Diffusion coefficient of a two-lane exclusion process

Each site of an infinite chain is a rung, with no particle (0), one in the upper (U) or lower (L) lane, or both (2). Strings of adjacent sites change at these rates:
U0 ⇌ 0U: 1 both ways
UL ⇌ 02: 2 both ways
20 ⇌ LU: 2 both ways
2L ⇌ L2: 4 both ways
U ⇌ L: 1 forward, 2/3 back
In equilibrium the sites are independent, and 0, U, L, 2 have probabilities 1/2, 1/6, 1/4, 1/12. Particles are conserved, so there is no gap: if nothing else is conserved, hydrodynamics predicts that a wave of small wave number k relaxes at the rate Dk². Bound the Green–Kubo coefficient D.

Bounds are rounded outwards (lower ones down, upper ones up). Percentages come from the printed bounds, and the one after “at least” is rounded down.

The density is 7/12, and the particle number's variance per site is χ = 59/144. By the Varadhan–Spohn formula, Dχ is the infimum of ΣPc(d + δG)². The sum is over the forward moves, of probability P, rate c and particle displacement d, and δG is the change in any weighted count G of local patterns. G = 0 gives Dχ ≤ (1/12) + (1/24)(2) + (1/24)(2) + (1/48)(4) = 1/3, so D ≤ 48/59.

Upper bounds. Let N count a pattern, with * for any site. Scaling one count optimally removes b²/A, where b = ΣPc·d·δG and A = ΣPc·δG². For G = N(2L) − N(L2), the flux Pc splits by (d, δG), apart from (0, 0), as (0, −1): 11/864, (0, 1): 11/864, (1, −2): 1/27, (1, −1): 1/27, (1, 0): 11/54, (1, 1): 1/18. The distinct gains from a pattern of up to 2 sites that contains no 0, alone or less its mirror image:
G | b | A | D ≤
N(UL) | −1/72 | 31/144 | 0.8114
N(U2) | −1/72 | 23/432 | 0.8048
N(L2) | 1/36 | 29/288 | 0.7949
N(LU) − N(UL) | 1/36 | 239/864 | 0.8068
N(2U) − N(U2) | 1/36 | 95/864 | 0.7965
N(2L) − N(L2) | −1/18 | 115/432 | 0.7853
Together, N(2L) − N(L2), N(LU) − N(UL) and N(2U) − N(U2) have A = [[230,86,−66], [86,239,−51], [−66,−51,95]]/864 and b = (−1/18, 1/36, 1/36). The weights −A⁻¹b = (0.233, −0.230, −0.214) remove b·A⁻¹b, and give D ≤ 0.7519.

Lower bounds. Take other reversible rates a, of either sign, on the same moves, such that forward minus backward rates in a window equal h(window less its last site) − h(window less its first). Then ΣPa·δG = 0 for every G, and Cauchy–Schwarz gives Dχ ≥ (ΣPad)²/Σ(Pa²/c).
With each rule padded to 2 sites (an odd extra site goes on the right), take a = 1 for U0→0U, 1 for UL→02, 1 for 20→LU, 1 for 2L→L2, and otherwise 0. Then h = [U] + [2], where brackets test a pattern. So Dχ ≥ (3/16)²/(25/192), and D ≥ 0.6589.
With each rule padded to 3 sites (an odd extra site goes on the right), take a = 32 for U00→0U0, 32 for U0U→0UU, 32 for U0L→0UL, 32 for U02→0U2, 47 for UL0→020, 47 for ULU→02U, 47 for ULL→02L, 47 for UL2→022, 47 for 200→LU0, 47 for 20U→LUU, 47 for 20L→LUL, 47 for 202→LU2, 57 for 2L0→L20, 57 for 2LU→L2U, 57 for 2LL→L2L, 57 for 2L2→L22, −9 for 0UU→0LU, −9 for 0UL→0LL, −15 for 0U2→0L2, 9 for UU0→UL0, −6 for UU2→UL2, 9 for LU0→LL0, −6 for LU2→LL2, 15 for 2U0→2L0, 6 for 2UU→2LU, 6 for 2UL→2LL, and otherwise 0. Then h = 32[U*] + 9[UU] + 9[UL] + 15[U2] − 6[LU] − 6[LL] − 10[L2] + 47[2*]. So Dχ ≥ (373/48)²/(39065/192), and D ≥ 0.7243.

Optimizing over all patterns, or all such rates, within a window:
sites | independent choices of a | D ≥ | D ≤ | seconds
2 | 1 | 0.6589 | 0.7519 | <0.01
3 | 3 | 0.7244 | 0.7441 | 0.04
4 | 15 | 0.7282 | 0.7427 | 0.7
5 | 59 | 0.7389 | – | 1

So 0.7389 ≤ D ≤ 0.7427, a width of 0.51% of the upper bound. The uncorrelated estimate G = 0 is too high by at least 9.5%. With the same rates at other densities (a on 4 sites, G on 3):
density | bound from G = 0 | D ≥ | D ≤
47/532 | 0.4527 | 0.4410 | 0.4428
17/70 | 0.5534 | 0.5197 | 0.5250
11/10 | 1.307 | 1.160 | 1.195
69/44 | 1.844 | 1.711 | 1.751